The magnetization curve of the spin-(3/2, ½, ½) Heisenberg triangular tube

Each cell n ∈ ℤ has spins aₙ, bₙ and cₙ of lengths 3/2, ½ and ½ (ħ = 1), and

H = H₀ − h Sᶻ_total, with H₀ = Σₙ [aₙ·aₙ₊₁ + bₙ·bₙ₊₁ + cₙ·cₙ₊₁ + 0.5 (aₙ·bₙ + bₙ·cₙ + aₙ·cₙ)].

Bound M, the ground state's Sᶻ per cell, for h ≥ 0.

Bounds on energies, M and h are rounded outwards (lower ones down, upper ones up). Widths come from the printed bounds.

Let e(h) be the ground-state energy per cell. At h = 4.2, the translates of

K = a₂·a₃ + b₂·b₃ + c₁·c₂ + 0.25 a₂·b₂ + 0.25 a₃·b₃ + 0.5 b₂·c₂ + 0.5 a₂·c₂ − 2.25 aᶻ₂ − 1.95 aᶻ₃ − 2.25 bᶻ₂ − 1.95 bᶻ₃ − 0.75 cᶻ₁ − 3.45 cᶻ₂

add up to H. The lowest sectors of K begin at −7.510 for total Sᶻ = 1 (46 states), −8.157 for 2 (32), −8.314 for 3 (17) and −8.079 for 4 (6). So e(4.2) ≥ −8.314.

Below, L ≤ e comes in the same way from clusters of up to nine spins, with optimized weights. These are separate certificates, which are not printed, and L(4.2) = −8.039 improves on the bound from K. A matrix-product state with ⟨H₀⟩ ≤ ε and magnetization m (both rounded safely) gives e ≤ U = ε − hm, rounded up. Reversing all spins shows that M ≥ 0 for h > 0. A ground state at h is a trial state at h′, so (h′ − h)M ≤ U(h) − L(h′), and the best h′ on each side gives the last column. A cluster certificate proves M = 2.5 for h > 6.598.

h | ε | m | U | L | proved M
0 | −4.1776 | 0 | −4.1776 | −4.436 | within ±0.44
0.6 | −4.113 | 0.2061 | −4.2366 | −4.499 | 0 to 0.67
1.2 | −3.889 | 0.4533 | −4.4329 | −4.698 | 0 to 0.92
1.8 | −3.4727 | 0.7299 | −4.7865 | −5.035 | 0.23 to 1.19
2.4 | −2.8346 | 1.0333 | −5.3145 | −5.525 | 0.51 to 1.48
3 | −2.0605 | 1.3209 | −6.0232 | −6.214 | 0.83 to 1.68
3.6 | −1.3087 | 1.5496 | −6.8872 | −7.087 | 1.13 to 1.88
4.2 | −0.5702 | 1.7393 | −7.8752 | −8.039 | 1.38 to 2.00
4.8 | 0.2096 | 1.9127 | −8.9713 | −9.138 | 1.57 to 2.17
5.4 | 1.0678 | 2.081 | −10.1696 | −10.275 | 1.77 to 2.26
6 | 2.0157 | 2.2473 | −11.4681 | −11.575 | 1.98 to 2.35
6.6 | 3.625 | 2.5 | −12.875 | −12.875 | 2.5

The trial magnetization rises at every step of this grid until it saturates.

At h = 3, the rows 2.4 and 4.2 give (−5.525 + 6.0232)/0.6 ≤ M ≤ (−6.0232 + 8.039)/1.2. That interval depends on the cluster (a run of sites in the order a₁, b₁, c₁, a₂, …) as follows.

best of up to three clusters of each length, by the sum of both L | L(2.4) | L(4.2) | M(3) | width, as a part of saturation | time
a₁…c₂ | −5.937 | −8.313 | 0.14 to 1.91 | 71% | 0.08 s
a₁…a₃ | −5.572 | −8.05 | 0.75 to 1.69 | 38% | 0.4 s
a₁…b₃ | −5.548 | −8.045 | 0.79 to 1.69 | 36% | 1 s
first table (up to 9 spins) | −5.525 | −8.039 | 0.83 to 1.68 | 34% | 2 s

The rounded table can't prove an exactly flat plateau, but it limits how wide one can be. A state of magnetization M has ⟨H₀⟩ ≥ L + hM for every row of the first table. To be a ground state it must lie at or below every trial energy, which is possible only between the fields listed here for chosen values of M.

M | ⟨H₀⟩ ≥ | lowest h | highest h
1/2 | −4.098 | (−4.098 + 4.1776)/0.5 ≥ 0.15 | (−2.8346 + 4.098)/(1.0333 − 0.5) ≤ 2.37
3/2 | −1.687 | (−1.687 + 2.8346)/(1.5 − 1.0333) ≥ 2.45 | (0.2096 + 1.687)/(1.9127 − 1.5) ≤ 4.60